Barta bounds for the 2pσ level of PO²²⁺ at R = 0.25

An electron in ℝ³ has H = −½Δ − 15/r_A − 8/r_B in atomic units, with A and B fixed 0.25 apart. With ξ = (r_A+r_B)/0.25 and η = (r_B−r_A)/0.25, 2pσ is f(ξ)g(η), where f has no node and g has one node. We enclose its energy E without any integral.

Bounds are rounded outwards (lower ones down, upper ones up). Gaps come from the printed bounds.

For E = −32p², 2r_Ar_B(H−E) acts on fg as the sum of
X = −(ξ²−1)∂² − 2ξ∂ + p²(ξ²−1) − 5.75ξ and Y = −(1−η²)∂² + 2η∂ + p²(1−η²) − 1.75η.
X's lowest eigenvalue α and Y's second β grow with p and cancel at 2pσ, so α + β ≥ 0 at some p proves E ≥ −32p². Barta's inequality, applied between the nodes, keeps them within the ranges of Xf/f and Yg/g for trial functions with the right numbers of nodes. These ratios have poles unless Xf and Yg vanish at the nodes.

From below, take p = 1.597, t = (ξ−1)/(ξ+1) in [0,1), and f = (ξ+1)^(0.801) e^(−1.597ξ)h(t). Then Xf/f has the term (3.194×1.801 − 5.75)ξ ≥ 0.002394, and the rest is −3.3594 − 0.6416t − [t(1−t)²h″ + (1 − 6.786t − 0.602t²)h′]/h. Put h = exp(∫v dt) with v = 0.093. That makes the rest
−3.4524 − 0.0192t + 0.0733t² − 0.0086t³,
whose turning and end values are −3.4524 at t = 0, −3.4537 at 0.13 and −3.4069 at 1. Adding the ξ term's 0.002394, α ≥ −3.452.
Put g = (η−0.453)exp(∫v dη) with v = ℓ + (η−0.453)(0.466 − 0.057η), where ℓ ≈ 0.5700 has the least degree that makes Yg vanish at 0.453. Then Yg/g = 2.5504 − 1.75η − 2.5504η² − (1−η²)(0.6206 + 0.2390η + 0.2010η² − 0.0561η³ + 0.0032η⁴) + 2η(0.3589 + 0.4918η − 0.057η²) − (−1.5844 − 1.2539η − 0.932η² + 0.114η³), the last bracket coming from differentiating the factor (η−0.453). That is
3.5142 − 0.0173η − 0.2151η² + 0.0671η³ + 0.1977η⁴ − 0.0561η⁵ + 0.0032η⁶,
whose turning and end values are 3.5064 at η = −1, 3.4543 at −0.74, 3.5145 at −0.04, 3.4579 at 0.72 and 3.4937 at 1. So β ≥ 3.454, α + β ≥ 0.002, and E ≥ −32(1.597)² ≥ −81.62. Here and below, coefficients are shown rounded, but each step and value uses the exact ones.

From above, take p = 1.585, and f = (ξ+1)^(0.813) e^(−1.585ξ)h(t). Then Xf/f has the term (3.17×1.813 − 5.75)ξ ≤ −0.00279, and the rest is −3.3902 − 0.6610t − [t(1−t)²h″ + (1 − 6.714t − 0.626t²)h′]/h. Put h = exp(∫v dt) with v = 0.09. That makes the rest
−3.4802 − 0.0648t + 0.0725t² − 0.0081t³,
whose turning and end values are −3.4802 at t = 0, −3.4955 at 0.49 and −3.4806 at 1. Adding the ξ term's −0.00279, α ≤ −3.483.
Put g = (η−0.447)exp(∫v dη) with v = ℓ + (η−0.447)(0.477 − 0.029η), where ℓ ≈ 0.5586 has the least degree that makes Yg vanish at 0.447. Then Yg/g = 2.5122 − 1.75η − 2.5122η² − (1−η²)(0.6093 + 0.2805η + 0.2200η² − 0.0284η³ + 0.0008η⁴) + 2η(0.3454 + 0.4900η − 0.029η²) − (−1.5454 − 1.1752η − 0.954η² + 0.058η³)
= 3.4484 − 0.1644η − 0.1891η² + 0.1929η³ + 0.2192η⁴ − 0.0284η⁵ + 0.0008η⁶,
whose turning and end values are 3.4793 at η = −1, 3.4595 at −0.80, 3.4779 at −0.35, 3.3495 at 0.61 and 3.4794 at 1. So β ≤ 3.480, α + β ≤ −0.003, and E ≤ −32(1.585)² ≤ −80.39.

At p = 1.597, α's floor −3.452 becomes −4.00 without the coefficient 0.093. At p = 1.597, β's floor 3.454 becomes 3.05 with the node 0.453 at 0.403, 3.30 with the node 0.453 at 0.503, 2.15 without the coefficient 0.466 and 3.34 without the coefficient −0.057. Without (ξ+1)^(0.801), Xf/f would fall like −2.556ξ and give no bound.

Tuning p, the nodes and the polynomials in the two exponents, of the listed degrees in t and η, gives these bounds on E. It starts from a fit to the finite-difference results below. The slack is how far the floors lie under α and β at the true p.
degrees | lower | upper | gap/(−E) | slack under α, β | time
0, 1 | −130 | −61 | 85% | 0.6, 1 | 30 ms
0, 2 | −91.6 | −78.3 | 16% | 0.6, 0.07 | 50 ms
1, 3 | −81.6 | −80.5 | 1.4% | 0.0009, 0.02 | 50 ms
1, 4 | −81.15 | −80.87 | 0.35% | 0.0009, 0.003 | 70 ms
2, 5 | −81.077 | −81.050 | 0.033% | 6×10⁻⁵, 0.0008 | 60 ms
3, 7 | −81.05981 | −81.05925 | 0.00069% | <10⁻⁶, 1×10⁻⁵ | 0.1 s
4, 9 | −81.0595475 | −81.0595378 | 1.2×10⁻⁵% | <10⁻⁶, <10⁻⁶ | 0.1 s

Finite differences, uncertified, give E ≈ −81.0595 and α = −β ≈ −3.468, with g vanishing at η ≈ 0.453.